Electrons at fillings 1/5, 2/5 and 3/5 of a Landau level that is 75% n = 1 and 25% n = 0, between two metal gates

Spin-polarized electrons on the infinite plane are confined to a Landau level that is 75% n = 1 and 25% n = 0, with ν particles per flux quantum. Lengths are in magnetic lengths ℓ, and energies in e²/ℓ. Metal planes lie at distance 5 on both sides. The pair potential is v(r) = Σⱼ (−1)ʲ/√(r² + 100j²), summed over all integers j, with transform v̂(k) = 2π tanh(5k)/k. The level's form factor is F = 1 − (3/8)x, with x = k². We bound ε, the least interaction energy per particle less the uniform mean field, in this projected model.

Bounds are rounded outwards: lower ones and their terms down, and upper ones (the trial states' energies) up. Gaps and percentages come from the printed numbers.

The guiding centres Rⱼ have a structure factor s = ⟨|Σⱼ exp(ik·Rⱼ)|²⟩/N ≥ 0, averaged over angles and without the mean density's peak. Write x = k² and [f] = ∫s f exp(−x/2) dx. A particle has on average aₘ = 2ν − 2(−1)ᵐ + [Lₘ] ≥ 0 partners of relative angular momentum m, with Laguerre's Lₘ(x). The statistics make aₘ = 0 for even m. Pairs of holes can't be negative in number either, so aₘ ≥ 8 − 4/ν for odd m. With U = (1 − (3/8)x)² v̂/(4π), ε = ε₀ + [U]/2, where ε₀ = −½∫U exp(−x/2) dx = −0.35384, rounded down. Since s ≥ 0, any W ≤ U has [W] ≤ [U]. A certificate is a W whose moment the constraints bound from below. Interval arithmetic proves each inequality for all x > 0.

Those are the pair constraints. For three-fermion operators O, ⟨O†O + OO†⟩ ≥ 0 gives matrix conditions on the same unknowns. T2 is for a pair with odd m and a hole with angular momentum j about it, up to some m + j. Its diagonal is aₘ/4 + [ψ] ≥ 1, where ψ = 2(i!/(i + l)!) xˡ Lᵢ⁽ˡ⁾(x)² exp(−x/2), i = min(m, j) and l = |m − j|. T1 is for three particles, up to some total angular momentum, and starts with 3a₁ + a₃ ≥ 16 − 16/(3ν).

ν = 1/5.
W = 0.21L₀ + 0.101L₁ + 0.083L₂ + 0.017L₃ = 0.411 − 0.318x + 0.134x²/2 − 0.017x³/6 ≤ U

x | 0.5 | 1 | 1.8 | 4 | 7.6 | 10 | 15
U | 0.4660 | 0.1953 | 0.0394 | 0.0625 | 0.6207 | 1.196 | 2.762
W | 0.2684 | 0.1572 | 0.0392 | 0.0297 | 0.6204 | 1.098 | 1.154

So [W] = 0.35 − 0.822ν + 0.101a₁ + 0.017a₃, and ε ≥ −0.35384 + 0.09280 = −0.26104.

ν = 2/5.
W = 0.1374L₀ + 0.056L₁ + 0.0639L₂ + 0.0104L₃ = 0.2677 − 0.215x + 0.0951x²/2 − 0.0104x³/6 ≤ U

x | 0.5 | 1 | 2 | 2.8 | 4 | 7.2 | 10 | 15
U | 0.4660 | 0.1953 | 0.0221 | 0.0007 | 0.0625 | 0.5385 | 1.196 | 2.762
W | 0.1719 | 0.0985 | 0.0140 | 0.0004 | 0.0576 | 0.5377 | 1.139 | 1.891

So [W] ≥ 0.08337 + 0.0248a₁ + 0.0104(3a₁ + a₃ − 8/3), and ε ≥ −0.35384 + 0.04168 = −0.31216.

ν = 3/5. Use the same certificate.

So [W] ≥ 0.05558 + 0.0248(a₁ − 4/3) + 0.0104(3a₁ + a₃ − 64/9), and ε ≥ −0.35384 + 0.02779 = −0.32605.

Upper bounds come from Hartree–Fock states. Uniform occupation gives νε₀, and each density wave adds its direct energy less its exchange. Laughlin's 1/p state has aₘ = 0 for m < p, so its energy is at most the largest that the constraints then allow.

State | ν = 1/5 | ν = 2/5 | ν = 3/5
uniform occupation | −0.0707 | −0.1415 | −0.2123
stripes | −0.1939 (period 5.1) | −0.2542 (period 4.4) | −0.2874 (period 4.4)
triangular Wigner crystal | −0.2308 | −0.2703 | −0.2981 (of holes)
triangular crystal of 2-particle bubbles | −0.1517 | −0.2552 | −0.2881 (of holes)
Laughlin fluid | −0.0964 (1/5) | – | –
triangular crystal of 3-particle bubbles | – | −0.2255 | −0.2683 (of holes)
domains of Laughlin's 1/3 and 2/3 | – | −0.0663 | −0.1621

Optimized lower bounds follow, first from the pair constraints up to a given m, and last with one group of them left out.

Constraints | ν = 1/5 | ν = 2/5 | ν = 3/5 | Time
s ≥ 0 alone | −0.3539 | −0.3539 | −0.3539 | –
m ≤ 1 | −0.3529 | −0.3539 | −0.3539 | 0.04 s
m ≤ 3 | −0.2609 | −0.3203 | −0.3315 | 0.06 s
m ≤ 5 | −0.2504 | −0.3157 | −0.3285 | 0.05 s
m ≤ 7 | −0.2488 | −0.3157 | −0.3284 | 0.07 s
m ≤ 11 | −0.2488 | −0.3142 | −0.3274 | 0.09 s
m ≤ 15 | −0.2486 | −0.3141 | −0.3274 | 0.1 s
m ≤ 19 | −0.2484 | −0.3141 | −0.3273 | 0.1 s
pairs and T1 to 15 | −0.2484 | −0.3099 | −0.3245 | 0.3 s
pairs and T2 to 4 | −0.2484 | −0.3141 | −0.3273 | 0.1 s
pairs and T2 to 10 | −0.2479 | −0.3017 | −0.3191 | 0.6 s
pairs and T1 to 15 and T2 to 16 | −0.2464 | −0.3007 | −0.3184 | 1.4 s
m ≤ 19 without the statistics' zeros | −0.2486 | −0.3199 | −0.3312 | –
m ≤ 19 without aₘ ≥ 0 | −0.3049 | −0.3172 | −0.3273 | –
m ≤ 19 without hole pairs | – | – | −0.3294 | –

With gaps relative to the best trial state's gain over uniform occupation:
At ν = 1/5, −0.2464 ≤ ε ≤ −0.2308 (9.7%); T1 and T2 close 11% of the gap that pairs leave.
At ν = 2/5, −0.3007 ≤ ε ≤ −0.2703 (24%); T1 and T2 close 31% of the gap that pairs leave.
At ν = 3/5, −0.3184 ≤ ε ≤ −0.2981 (24%); T1 and T2 close 30% of the gap that pairs leave.

The first amplitudes at the relaxations' optima are uncertified, and 0 means under 0.0005.

m | 1 | 3 | 5 | 7
pseudopotential Vₘ | 0.339 | 0.179 | 0.109 | 0.0764
ν = 1/5: aₘ with pair constraints | 0 | 0 | 0 | 0.83
with T1 and T2 | 0 | 0 | 0.32 | 1.18
in the best trial state | 0.01 | 0.17 | 0.71 | 1.38
ν = 2/5: aₘ with pair constraints | 0 | 2.04 | 4.33 | 0.11
with T1 and T2 | 0.12 | 2.62 | 2.15 | 1.17
in the best trial state | 0.58 | 2.01 | 2.12 | 1.28
ν = 3/5: aₘ with pair constraints | 1.33 | 2.69 | 4.22 | 1.41
with T1 and T2 | 1.41 | 3.08 | 2.76 | 2.11
in the best trial state | 1.72 | 2.67 | 2.74 | 2.19